Gap at charge neutrality of a Dirac cone in a square superlattice with plane group p4mm

In the infinite plane, H = σ·p + U + mσz with p = −i∇ and

U = −0.3 C₁ − 0.2 C₃
m = 0.3 + 0.2 C₂
C₁ = cos x + cos y
C₂ = cos 2x + cos 2y
C₃ = cos 2x cos y + cos x cos 2y

The coordinates are the phases of the reciprocal basis vectors b₁ and b₂, the second anticlockwise of the first, and energies are in units of ħ|b₁| times the cone's velocity. Reciprocal vectors G = (h, j) have integer entries, and |G|² = h² + j². Number the bands in order as …, −1, 1, …, continuing from the bare cones. Bound Δ = min E₁(k) − max E₋₁(k).

Bounds, including those on ‖W‖ and |k| below, are rounded outwards (lower ones down, upper ones up). Percentages and bounds on Δ come from the printed numbers.

Subdivision and term-by-term estimates bound the two entries of W = U + mσz: −0.31 ≤ 0.3 − 0.3 C₁ + 0.2 C₂ − 0.2 C₃ ≤ 1.7 and −1.7 ≤ −0.3 − 0.3 C₁ − 0.2 C₂ − 0.2 C₃ ≤ 0.31. So ‖W‖ ≤ 1.7.

H has no lowest level, so a truncated matrix A gives no bound by itself. In the window |E| < 0.64, and for |k| ≤ 0.708, an omitted wave keeps a margin d = |G| − 0.708 − 1.7 − 0.64. If every d is positive, the omitted block of H − E has an inverse between ±1/d, even while W is being switched on. So by the Schur complement, with N states kept, bands −1 and 1 lie between levels N/2 and N/2 + 1 of A − R and the same levels of A + R, where R = Σ W|p⟩⟨p|W/d over the omitted states. A bound counts only if it falls inside the window. Where a coarse search puts the edges:

states | least d | E₋₁ at Γ, in A | certified | E₁ at Γ, in A | certified
18 | (√4 − 0.708) − 2.34 ≈ −1.05 | −0.2578 | no bound | 0.2578 | no bound
42 | (√8 − 0.708) − 2.34 ≈ −0.22 | −0.2581 | no bound | 0.2581 | no bound
90 | (√16 − 0.708) − 2.34 ≈ 0.95 | −0.25778 | [−0.25785, −0.25771] | 0.25778 | [0.25771, 0.25785]

In A, E₋₁ is too low with 42 states, and E₁ is too high with 42 states. The lattice's symmetries, with the spin turned to match and time reversed for each reflection, leave 1/8 of the zone, a triangle with corners Γ = (0, 0), X = (1/2, 0) and M = (1/2, 1/2).

k | bare cones | E₋₁ | E₁
Γ | 0, 0 | [−0.258, −0.257] | [0.257, 0.258]
X | −0.50, 0.50 | [−0.472, −0.471] | [0.471, 0.472]
M | −0.71, 0.71 | [−0.555, −0.553] | [0.553, 0.555]

A is affine in k. On a triangle, the top Ritz value of A + R in the centre's states up to band −1 is convex, and so greatest at a corner. Six triangles give E₋₁ ≤ −0.251:

corners | top Ritz value there
Γ, (1/8, 0), (1/16, 1/16) | −0.251, −0.274, −0.266
(1/16, 1/16), (1/8, 0), (1/8, 1/8) | −0.266, −0.273, −0.295
(1/8, 0), (1/4, 0), (1/8, 1/8) | −0.276, −0.329, −0.288
(1/8, 1/8), (1/4, 0), (1/4, 1/4) | −0.293, −0.317, −0.382
(1/4, 0), X, (1/4, 1/4) | −0.328, −0.456, −0.360
(1/4, 1/4), X, M | −0.382, −0.423, −0.520

For E₁, add to A − R a large multiple of the projector on the centre's states up to band −1. By its rank, the least eigenvalue is still at most the level that bounds E₁. That is concave, and so least at a corner. Six triangles give E₁ ≥ 0.250:

corners | least eigenvalue there
Γ, (1/8, 0), (1/16, 1/16) | 0.250, 0.273, 0.266
(1/16, 1/16), (1/8, 0), (1/8, 1/8) | 0.266, 0.273, 0.295
(1/8, 0), (1/4, 0), (1/8, 1/8) | 0.276, 0.329, 0.288
(1/8, 1/8), (1/4, 0), (1/4, 1/4) | 0.293, 0.317, 0.382
(1/4, 0), X, (1/4, 1/4) | 0.328, 0.456, 0.360
(1/4, 1/4), X, M | 0.381, 0.422, 0.520

Conversely, E₋₁ ≥ −0.25785 at Γ and E₁ ≤ 0.25785 there too, so Δ ≤ 0.51570. The slack is the distance to that, as a share of its size. Now bisect the worst cell repeatedly, each half keeping its parent's bound if that is better.

triangles | max E₋₁ ≤ | min E₁ ≥ | Δ ≥ | slack | time
6 + 6 | −0.251 | 0.250 | 0.501 | 2.9% | 0.1 s
24 + 24 | −0.25771 | 0.25771 | 0.51542 | 0.054% | 0.6 s

So 0.51542 ≤ Δ ≤ 0.51570. Discarding the cells whose bounds rule them out puts the maximum within 0.016 of Γ and the minimum within 0.016 of Γ, up to symmetry.